Delsarte–Yudin bounds for 97 particles on the sphere S² with the inverse-cube repulsion 1/r³

N = 97 classical particles lie on the unit sphere in ℝ³, and r is the chord between two. The energy E sums 1/r³ over all 4656 pairs, and E₀ is its minimum.

Bounds are rounded outwards (lower ones down, upper ones up). Gaps come from the printed bounds, and shares of the gap are rounded so that they add up.

With t = x·y = 1 − r²/2, a pair has f(t) = 1/(2 − 2t)^(3/2). The zonal polynomials of S² are P₁ = t, P₂ = (3t² − 1)/2, P₃ = (5t³ − 3t)/2, P₄ = (35t⁴ − 30t² + 3)/8, P₅ = (63t⁵ − 70t³ + 15t)/8, P₆ = (231t⁶ − 315t⁴ + 105t² − 5)/16, … By the addition theorem, each structure factor S_k = 1 + (2/97) Σ_pairs P_k(t) is a sum of squares. For h = Σ c_k P_k,
E = 4704.5 c₀ − 48.5 h(1) + Σ_pairs (f − h) + 48.5 Σ_(k≥1) c_k S_k,
so E₀ ≥ 4704.5 c₀ − 48.5 h(1) if h ≤ f and c₁, c₂, … ≥ 0.

Where should h touch f? The uniform moments are ⟨t^j⟩ = 0, 1/3, 0, 1/5, 0, 1/7, 0, 1/9, 0, … If S₁ to S_m vanished, a particle's 96 partners would have Σ t^j = 97⟨t^j⟩ − 1 = −1, 94/3, −1, 92/5, −1, 90/7, −1, 88/9, −1, … up to j = m. Rule m, the Gauss or Radau quadrature for these sums, puts w partners at each root t of a polynomial. As f's derivatives are nonnegative, its Hermite interpolant there is an h ≤ f. Each has c_k ≥ 0, and proves E₀ ≥ 48.5 Σ w f. The last column is the rule's own 1 + Σ w P_(m+1)(t), which no real configuration can make negative. The table skips some m, and its entries are calculated from the unrounded t and w.
m | polynomial | t (w) | f(t) | lower bound | S_(m+1)
1 | 96t + 1 | −0.010 (96) | 0.3481 | 1620 | −47
2 | (t + 1)(285t − 91) | −1 (23.99), 0.319 (72.01) | 0.1250, 0.6295 | 2344 | −52
3 | 279t² + 6t − 91 | −0.582 (47.97), 0.560 (48.03) | 0.1777, 1.213 | 3239 | −36
4 | (t + 1)(455t² − 170t − 91) | −1 (10.66), −0.298 (49.16), 0.671 (36.19) | 0.1250, 0.2391, 1.878 | 3929 | −38
5 | 440t³ + 15t² − 258t − 3 | −0.777 (26.63), −0.012 (42.62), 0.755 (26.75) | 0.1492, 0.3475, 2.911 | 4688 | −29
7 | 2835t⁴ + 140t³ − 2370t² − 60t + 231 | −0.863 (16.65), −0.348 (31.22), 0.323 (31.24), 0.839 (16.88) | 0.1390, 0.2258, 0.6346, 5.476 | 5898 | −25
12 | degree 7 | −1 (1.94), −0.857 (11.37), −0.548 (18.1), −0.135 (21.26), 0.300 (20.23), 0.672 (15.28), 0.912 (7.82) | 0.1250, 0.1397, 0.1836, 0.2923, 0.6034, 1.881, 13.60 | 7699 | −18
16 | degree 9 | −1 (1.13), −0.916 (6.74), …, 0.502 (13.83), 0.754 (10.42), 0.925 (6.06) | 0.1250, 0.1333, …, 1.005, 2.895, 17.20 | 8071.3 | −6.0
17 | degree 9 | −0.972 (3.43), −0.857 (7.7), …, 0.514 (13.25), 0.757 (10.16), 0.925 (6) | 0.1276, 0.1397, …, 1.043, 2.955, 17.32 | 8079.7 | 3.7
At m = 18, the rule has a root outside (−1, 1). Rule 17 has S₁₉ = 20, S₂₀ = −3.0, S₂₁ = −7.5, S₂₂ = 2.1, S₂₃ = −1.7.

For an explicit h of degree 5, round the nodes to −0.8, −0.8, 0, 0, 0.8, 0.8 (doubled where h is tangent). Calculated unrounded and shown to 4 decimals, f's divided differences are
order 0: 0.1464, 0.1464, 0.3536, 0.3536, 3.9528, 3.9528
order 1: 0.122, 0.2589, 0.5303, 4.4991, 29.6464
order 2: 0.1712, 0.3392, 4.961, 31.434
order 3: 0.2101, 2.8886, 33.0913
order 4: 1.6741, 18.8767
order 5: 10.7517
h = 0.1464 + 0.122(t + 0.8) + 0.1712(t + 0.8)² + 0.2101(t + 0.8)²t + 1.6741(t + 0.8)²t² + 10.7517(t + 0.8)²t²(t − 0.8)
= 0.3536 + 0.5303t − 3.9261t² − 3.9925t³ + 10.2754t⁴ + 10.7517t⁵
= 1.0999 + 2.7427 P₁ + 3.2542 P₂ + 3.1815 P₃ + 2.3487 P₄ + 1.3653 P₅.
Here f − h = (t + 0.8)²t²(t − 0.8)² f⁽⁶⁾(ξ)/720 ≥ 0, h(1) = 13.9923 and E₀ ≥ 4495.

Rule 17 violates S₂₀ ≥ 0. Linear programs go further, with h ≤ f proved in interval arithmetic.
degree | k > 17 held at S_k ≈ 0 | nearest shells t (w) with w ≥ 0.01, uncertified | lower bound | next S_k ≤ −0.002 (k ≤ 44) | seconds
20 | 20 | 0.514 (13.23), 0.757 (10.15), 0.925 (6) | 8079.9 | S₂₁ = −10 | 0.07
21 | 20, 21 | 0.517 (13.02), 0.758 (10.09), 0.925 (5.99) | 8081.2 | S₂₂ = −8.5 | 0.09
22 | 20, 21, 22 | 0.522 (12.68), 0.759 (10.02), 0.925 (5.98) | 8082.4 | S₂₃ = −12 | 0.09
23 | 20, 21, 22, 23 | 0.532 (11.65), 0.76 (9.88), 0.926 (5.97) | 8084.4 | S₂₄ = −11 | 0.1
44 | 20, 21, 22, 23, 24, 25, 26, 27, 28, 29, 30, 33, 34, 35, 39, 40, 41, 42, 44 | 0.715 (5.46), 0.784 (5.54), 0.926 (5.85) | 8095.4 | – | 0.2

The best of 1000 numerical descents has, numerically, the point group C2, 49 kinds of site and the Delaunay coordinations 5 (×12), 6 (×85), with t from −1 to 0.937. Its verified energy gives 8095.4 ≤ E₀ ≤ 8139.1. Relative to the upper bound, the gap is 80% at degree 1, 71% at 2, 60% at 3, 52% at 4, 42% at 5, 28% at 7, 5.4% at 12, 0.83% at 16, 0.73% at 17, 0.73% at 20, 0.71% at 21, 0.70% at 22, 0.67% at 23 and 0.54% at 44.

Of the remaining gap of 43.7, Σ (f − h) supplies 46.5% (all shares are uncertified, and from unrounded values). Here the trial's pairs are assigned to the relaxed optimum's nearest shell in t, for the first 7 of 19:
r | partners, relaxed | partners, trial | share of gap
0.384 | 5.85 | 5.92 | 43.1%
0.657 | 5.54 | 5.48 | 2.6%
0.755 | 5.46 | 5.75 | 0.5%
0.980 | 10.0 | 9.98 | 0.3%
1.100 | 4.89 | 5.36 | under 0.1%
1.262 | 9.64 | 6.56 | under 0.1%
1.312 | 3.49 | 6.39 | under 0.1%
The S_k supply 53.5%, with 28.2% from those that the next table leaves out. Forbidding P_k at degree 44 adds the last column to the relative gap. A 0 means zero within the solvers' tolerance.
k | c_k | relaxed S_k | trial S_k | share of gap | loss
1 | 6.81 | 0 | 1.1×10⁻⁸ | under 0.1% | 89%
2 | 9.37 | 0 | 6.7×10⁻⁵ | 0.1% | 76%
14 | 0.908 | 0 | 0.065 | 6.6% | 2.3%
15 | 0.475 | 0 | 0.032 | 1.7% | 1.2%
16 | 0.202 | 0 | 0.26 | 5.8% | 0.37%
17 | 0.0557 | 0 | 1.4 | 8.8% | 0.051%
18 | 0 | 12 | 9.9 | 0% | 0
19 | 0 | 4.0 | 2.1 | 0% | 0
20 | 0.0271 | 0 | 0.76 | 2.3% | 0.070%

No slack term can exceed the gap, so a ground state has every r ≥ 0.21 (by interval bounds on the last f − h; the trial's least is 0.355) and S₁ ≤ 43.7/(48.5c₁) ≤ 0.14, or |Σx| ≤ 3.7.